Cutting a 10-site piece of the triangular lattice into fragments: lower bounds in the Hubbard model

The sites, with one orbital each, lie on a triangular grid:

 1   2
   3   4   5   6
         7       8
           9  10

The 13 nearest-neighbour bonds are 1–2–3–4–5–6, 9–10, 1–3, 2–4, 4–7, 5–7, 6–8, 7–9 and 8–10. The Hamiltonian is H = −t Σ hᵢⱼ + Σ εᵢnᵢ + U Σ nᵢ↑nᵢ↓, where hᵢⱼ = Σσ (c†ᵢσ cⱼσ + h.c.) hops along a bond. Here t = 1 and U = 2, so energies are in units of t. The site energy εᵢ is −3 on sites 2 and 3, and 0 elsewhere.

We bound E₀, the lowest energy of this finite lattice model with 11 electrons, using interacting pieces of at most six sites.

Bounds are rounded outwards (lower ones down, upper ones up, after a tiny safety margin that can shift even round values), unless marked “about”. Gaps and percentages come from the printed numbers.

From above, the best determinant found gives −16.301 and a Lanczos vector of spin 1/2 over 52,920 determinants gives E₀ ≤ −16.713, with a hopping energy of −11.3. For a lower bound, put xᵢ = nᵢ − 1 and qᵢ = xᵢ²/2. Since Σxᵢ = 1, the on-site terms equal 2Σqᵢ − 3x₂ − 3x₃ − 5, and any multiple μ(Σxᵢ − 1) can be subtracted. If H is cut into pieces, E₀ is at least the sum of their lowest eigenvalues, each taken over all electron numbers N and spins S (Anderson's bound).

Start with the bonds. Each term is shared equally among those of the 13 pieces that contain it. Here μ = 1.2, which leaves a constant of −3.8. Like pieces share a row.

piece | how many | N, S | energy ≥
−h₁₂ + q₁ + (2/3)q₂ − 0.6x₁ − 1.4x₂ | 2 | 2, 0 | −1.730
−h₂₃ + (2/3)(q₂ + q₃) − 1.4(x₂ + x₃) | 1 | 4, 0 | −2.134
−h₂₄ + (2/3)q₂ + 0.5q₄ − 1.4x₂ − 0.3x₄ | 2 | 2, 0 | −1.949
−h₄₅ + 0.5q₄ + (2/3)q₅ − 0.3x₄ − 0.4x₅ | 2 | 2, 0 | −1.732
−h₅₆ + (2/3)q₅ + q₆ − 0.4x₅ − 0.6x₆ | 2 | 2, 0 | −1.633
−h₅₇ + (2/3)(q₅ + q₇) − 0.4(x₅ + x₇) | 1 | 2, 0 | −1.695
−h₆₈ + q₆ + q₈ − 0.6(x₆ + x₈) | 3 | 2, 0 | −1.562

So E₀ ≥ −3.8 − 2×1.730 − 2.134 − 2×1.949 − 2×1.732 − 2×1.633 − 1.695 − 3×1.562 = −26.403. The pieces' ground states disagree: ⟨q₂⟩ is 0.225 in {1, 2} but 0.500 in {2, 3} (the symmetry-averaged trial state has 0.428). Moving a little of a term to the piece where it contributes the higher energy raises the sum.

The next table tunes the shares, then adds a free-electron piece that spans the whole graph (its minimum is −Σ|one-electron levels|), and then lets overlapping pieces trade terms Sᵢ·Sⱼ, xᵢxⱼ and longer hops that cancel in the sum. Each entry has its own tuned μ. A piece that lies inside a larger one is dropped.

pieces | how many | sites in each | equal | tuned | free piece | trades | gap/hopping energy | seconds
bonds | 13 | 2 | −26.369 | −25.924 | −18.836 | −18.836 | 19% | 0.7
stars (a site and its neighbours) | 8 | 3–5 | −18.806 | −17.695 | −17.545 | −17.495 | 6.9% | 2.2
connected triples | 17 | 3 | −20.586 | −18.771 | −17.825 | −17.749 | 9.2% | 1.7
connected sets of four | 23 | 4 | −20.395 | −17.671 | −17.441 | −17.148 | 3.8% | 4.9
bonds with all their neighbours | 9 | 4–6 | −18.783 | −17.292 | −17.269 | −16.954 | 2.1% | 15

For the bonds with all their neighbours, the three steps remove 72%, 1% and 15% of the equal shares' gap. Without the free piece, the tuned bonds do worse than simply dropping U, which gives about −22.84.

Here is a whole certificate on the bonds with all their neighbours, with the shares from the column “free piece” rounded. Here μ = −0.07, which leaves a constant of −5.07. Two pieces are left with no terms. Copies are images under the symmetries of H. A piece's slack is its mean in the symmetry-averaged trial state less its bound.

piece | copies | N, S | energy ≥ | slack
−0.86(h₁₂ + h₁₃) − 0.75h₂₃ − 0.82(h₂₄ + h₃₄) − 0.29(h₄₅ + h₄₇) − 0.05h₅₇ + 2(q₁ + q₂ + q₃) + 1.48q₄ + 0.12(q₅ + q₇) + 0.11x₁ − 2.68(x₂ + x₃) + 0.26x₄ − 0.04(x₅ + x₇) | 1 | 8, 1 | −4.900 | 0.061
−0.37h₄₅ − 0.15h₄₇ − 0.69h₅₆ − 0.39h₅₇ − 0.28h₆₈ + 0.26q₄ + 1.51q₅ + 1.29q₆ + 0.32q₇ + 0.21q₈ − 0.08x₄ + 0.16x₅ − 0.04x₆ − 0.1x₇ − 0.14x₈ | 2 | 5, 1/2 | −1.439 | 0.128
0.01(q₅ + q₇) | 1 | 2, 0 or 2, 1 | −0.001 | 0.005
−0.12h₅₆ − 0.34h₆₈ − 0.22h₈,₁₀ + 0.04q₅ + 0.59q₆ + 0.83q₈ + 0.15q₁₀ + 0.07x₅ + 0.06(x₆ + x₁₀) + 0.08x₈ | 2 | 3, 1/2 | −0.626 | 0.058
−0.2(h₆₈ + h₉,₁₀) − 0.38h₈,₁₀ + 0.12(q₆ + q₉) + 0.81(q₈ + q₁₀) + 0.08(x₆ + x₉) + 0.12(x₈ + x₁₀) | 1 | 4, 0 | −0.714 | 0.057
−0.14(h₁₂ + h₁₃) − 0.25h₂₃ − 0.18(h₂₄ + h₃₄ + h₆₈ + h₈,₁₀ + h₉,₁₀) − 0.19(h₄₅ + h₄₇ + h₅₆ + h₇₉) − 0.17h₅₇ − 0.04x₁ − 0.25(x₂ + x₃) − 0.03(x₄ + x₆ + x₉) − 0.02(x₅ + x₇) − 0.05(x₈ + x₁₀) | 1 | free | −2.477 | 0.083

So E₀ ≥ −5.07 − 4.900 − 2×1.439 − 0.001 − 2×0.626 − 0.714 − 2.477 = −17.292. The slacks of all copies add up to 0.578, which is this certificate's gap up to rounding, and 44% of that lies in the piece on {4, 5, 6, 7, 8} and its image. The best entry in the table of all the cuts gives −16.954 ≤ E₀ ≤ −16.713.